Conserved strings in an Ising model with transverse fields on some sites on a strip of three triangles

Each site has a spin ½ with Pauli matrices X, Y, Z, and a string is a product of these. Find the lowest eigenvalue E₀, and the next, of
  (a) H = −Z₁Z₂ − 3Z₁Z₃ − Z₂Z₃ − Z₂Z₄ − Z₃Z₄ − 3Z₃Z₅ − Z₄Z₅ − 4X₅
  (b) H = −Z₁Z₂ − Z₁Z₃ − Z₂Z₃ − 3Z₂Z₄ − Z₃Z₄ − Z₃Z₅ − Z₄Z₅ − X₂
  (c) H = 3Z₁Z₂ + 3Z₁Z₃ + 2Z₂Z₃ + 2Z₂Z₄ + 2Z₃Z₄ + 3Z₃Z₅ + 3Z₄Z₅ − X₅
  (d) H = Z₁Z₂ + 2Z₁Z₃ + 4Z₂Z₃ + Z₂Z₄ + Z₃Z₄ + Z₃Z₅ + Z₄Z₅ − 4X₂

Lower bounds are rounded down. Percentages come from the rounded numbers as printed.

(a) A sum Σ aP of mutually anticommuting strings squares to Σ a², so it is at least −√(Σ a²). Splitting the terms into such groups,
  −4X₅ − 3Z₃Z₅ ≥ −√(16 + 9) = −5
  −Z₁Z₂ − 3Z₁Z₃ − Z₂Z₃ − Z₂Z₄ − Z₃Z₄ − Z₄Z₅ ≥ −8 (term by term)
and E₀ ≥ −13.

The independent strings q₁ = Z₁Z₂, q₂ = Z₁Z₃ and q₃ = Z₂Z₄ commute with each other and with every term, so each can be set to ±1. Since Z₄Z₅ = q₁q₂q₃·Z₃Z₅, Z₁Z₂ = q₁, Z₁Z₃ = q₂, Z₂Z₃ = q₁q₂, Z₂Z₄ = q₃, Z₃Z₄ = q₁q₂q₃,
  H = −q₁ − 3q₂ − q₁q₂ − q₃ − q₁q₂q₃ + (−3 − q₁q₂q₃)Z₃Z₅ − 4X₅.
Here Z₃Z₅ and X₅ anticommute. In a sector their sum is traceless, and gives a square root with either sign.

Each row is a sector. Its lowest level is the constant, if any, minus the length of each vector of coefficients.
q₁ q₂ q₃ | constant | coefficients of Z₃Z₅, X₅ | lowest level
+ + + | −7 | (−4, −4) | −7 − 4√2 ≈ −12.657
+ + − | −3 | (−2, −4) | −3 − 2√5 ≈ −7.472
+ − + | 3 | (−2, −4) | 3 − 2√5 ≈ −1.472
+ − − | 3 | (−4, −4) | 3 − 4√2 ≈ −2.657
− + + | −1 | (−2, −4) | −1 − 2√5 ≈ −5.472
− + − | −1 | (−4, −4) | −1 − 4√2 ≈ −6.657
− − + | 1 | (−4, −4) | 1 − 4√2 ≈ −4.657
− − − | 5 | (−2, −4) | 5 − 2√5 ≈ 0.528

Each choice of the q's and of the roots' signs holds two states. So E₀ = −7 − 4√2 ≈ −12.6569, with two states. The next level is −3 − 2√5, and the gap is 4 + 4√2 − 2√5 ≈ 5.1847. The first bound was 2.7% too low.

(b) Grouping the terms,
  −X₂ − 3Z₂Z₄ ≥ −√(1 + 9) = −√10
  −Z₁Z₂ − Z₁Z₃ − Z₂Z₃ − Z₃Z₄ − Z₃Z₅ − Z₄Z₅ ≥ −6 (term by term)
and E₀ ≥ −6 − √10 ≥ −9.1623.

The independent strings q₁ = Z₁Z₃, q₂ = Z₁Z₄ and q₃ = Z₃Z₅ commute with each other and with every term, so each can be set to ±1. Since Z₂Z₃ = q₁·Z₁Z₂, Z₂Z₄ = q₂·Z₁Z₂, Z₁Z₃ = q₁, Z₃Z₄ = q₁q₂, Z₃Z₅ = q₃, Z₄Z₅ = q₁q₂q₃,
  H = −q₁ − q₁q₂ − q₃ − q₁q₂q₃ + (−1 − q₁ − 3q₂)Z₁Z₂ − X₂.
Here Z₁Z₂ and X₂ anticommute. In a sector their sum is traceless, and gives a square root with either sign.

q₁ q₂ q₃ | constant | coefficients of Z₁Z₂, X₂ | lowest level
+ + + | −4 | (−5, −1) | −4 − √26 ≈ −9.099
+ + − | 0 | (−5, −1) | −√26 ≈ −5.099
+ − + | 0 | (1, −1) | −√2 ≈ −1.414
+ − − | 0 | (1, −1) | −√2 ≈ −1.414
− + + | 2 | (−3, −1) | 2 − √10 ≈ −1.162
− + − | 2 | (−3, −1) | 2 − √10 ≈ −1.162
− − + | −2 | (3, −1) | −2 − √10 ≈ −5.162
− − − | 2 | (3, −1) | 2 − √10 ≈ −1.162

Each choice of the q's and of the roots' signs holds two states. So E₀ = −4 − √26 ≈ −9.0990, with two states. The next level is −2 − √10, and the gap is 2 − √10 + √26 ≈ 3.9367. The first bound was 0.70% too low.

(c) Grouping the terms,
  −X₅ + 3Z₃Z₅ ≥ −√(1 + 9) = −√10
  3Z₁Z₂ + 3Z₁Z₃ + 2Z₂Z₃ + 2Z₂Z₄ + 2Z₃Z₄ + 3Z₄Z₅ ≥ −15 (term by term)
and E₀ ≥ −15 − √10 ≥ −18.1623.

The independent strings q₁ = Z₁Z₂, q₂ = Z₁Z₃ and q₃ = Z₂Z₄ commute with each other and with every term, so each can be set to ±1. Since Z₄Z₅ = q₁q₂q₃·Z₃Z₅, Z₁Z₂ = q₁, Z₁Z₃ = q₂, Z₂Z₃ = q₁q₂, Z₂Z₄ = q₃, Z₃Z₄ = q₁q₂q₃,
  H = 3q₁ + 3q₂ + 2q₁q₂ + 2q₃ + 2q₁q₂q₃ + (3 + 3q₁q₂q₃)Z₃Z₅ − X₅.
Here Z₃Z₅ and X₅ anticommute. In a sector their sum is traceless, and gives a square root with either sign.

q₁ q₂ q₃ | constant | coefficients of Z₃Z₅, X₅ | lowest level
+ + + | 12 | (6, −1) | 12 − √37 ≈ 5.917
+ + − | 4 | (0, −1) | 3
+ − + | −2 | (0, −1) | −3
+ − − | −2 | (6, −1) | −2 − √37 ≈ −8.083
− + + | −2 | (0, −1) | −3
− + − | −2 | (6, −1) | −2 − √37 ≈ −8.083
− − + | 0 | (6, −1) | −√37 ≈ −6.083
− − − | −8 | (0, −1) | −9

Each choice of the q's and of the roots' signs holds two states. So E₀ = −9, with two states. The next level is −2 − √37, and the gap is 7 − √37 ≈ 0.9172. The first bound was 102% too low.

(d) Grouping the terms,
  −4X₂ + 4Z₂Z₃ ≥ −√(16 + 16) = −4√2
  Z₁Z₂ + 2Z₁Z₃ + Z₂Z₄ + Z₃Z₄ + Z₃Z₅ + Z₄Z₅ ≥ −7 (term by term)
and E₀ ≥ −7 − 4√2 ≥ −12.6569.

The independent strings q₁ = Z₁Z₃, q₂ = Z₁Z₄ and q₃ = Z₃Z₅ commute with each other and with every term, so each can be set to ±1. Since Z₂Z₃ = q₁·Z₁Z₂, Z₂Z₄ = q₂·Z₁Z₂, Z₁Z₃ = q₁, Z₃Z₄ = q₁q₂, Z₃Z₅ = q₃, Z₄Z₅ = q₁q₂q₃,
  H = 2q₁ + q₁q₂ + q₃ + q₁q₂q₃ + (1 + 4q₁ + q₂)Z₁Z₂ − 4X₂.
Here Z₁Z₂ and X₂ anticommute. In a sector their sum is traceless, and gives a square root with either sign.

q₁ q₂ q₃ | constant | coefficients of Z₁Z₂, X₂ | lowest level
+ + + | 5 | (6, −4) | 5 − 2√13 ≈ −2.211
+ + − | 1 | (6, −4) | 1 − 2√13 ≈ −6.211
+ − + | 1 | (4, −4) | 1 − 4√2 ≈ −4.657
+ − − | 1 | (4, −4) | 1 − 4√2 ≈ −4.657
− + + | −3 | (−2, −4) | −3 − 2√5 ≈ −7.472
− + − | −3 | (−2, −4) | −3 − 2√5 ≈ −7.472
− − + | 1 | (−4, −4) | 1 − 4√2 ≈ −4.657
− − − | −3 | (−4, −4) | −3 − 4√2 ≈ −8.657

Each choice of the q's and of the roots' signs holds two states. So E₀ = −3 − 4√2 ≈ −8.6569, with two states. The next level is −3 − 2√5, and the gap is 4√2 − 2√5 ≈ 1.1847. The first bound was 46% too low.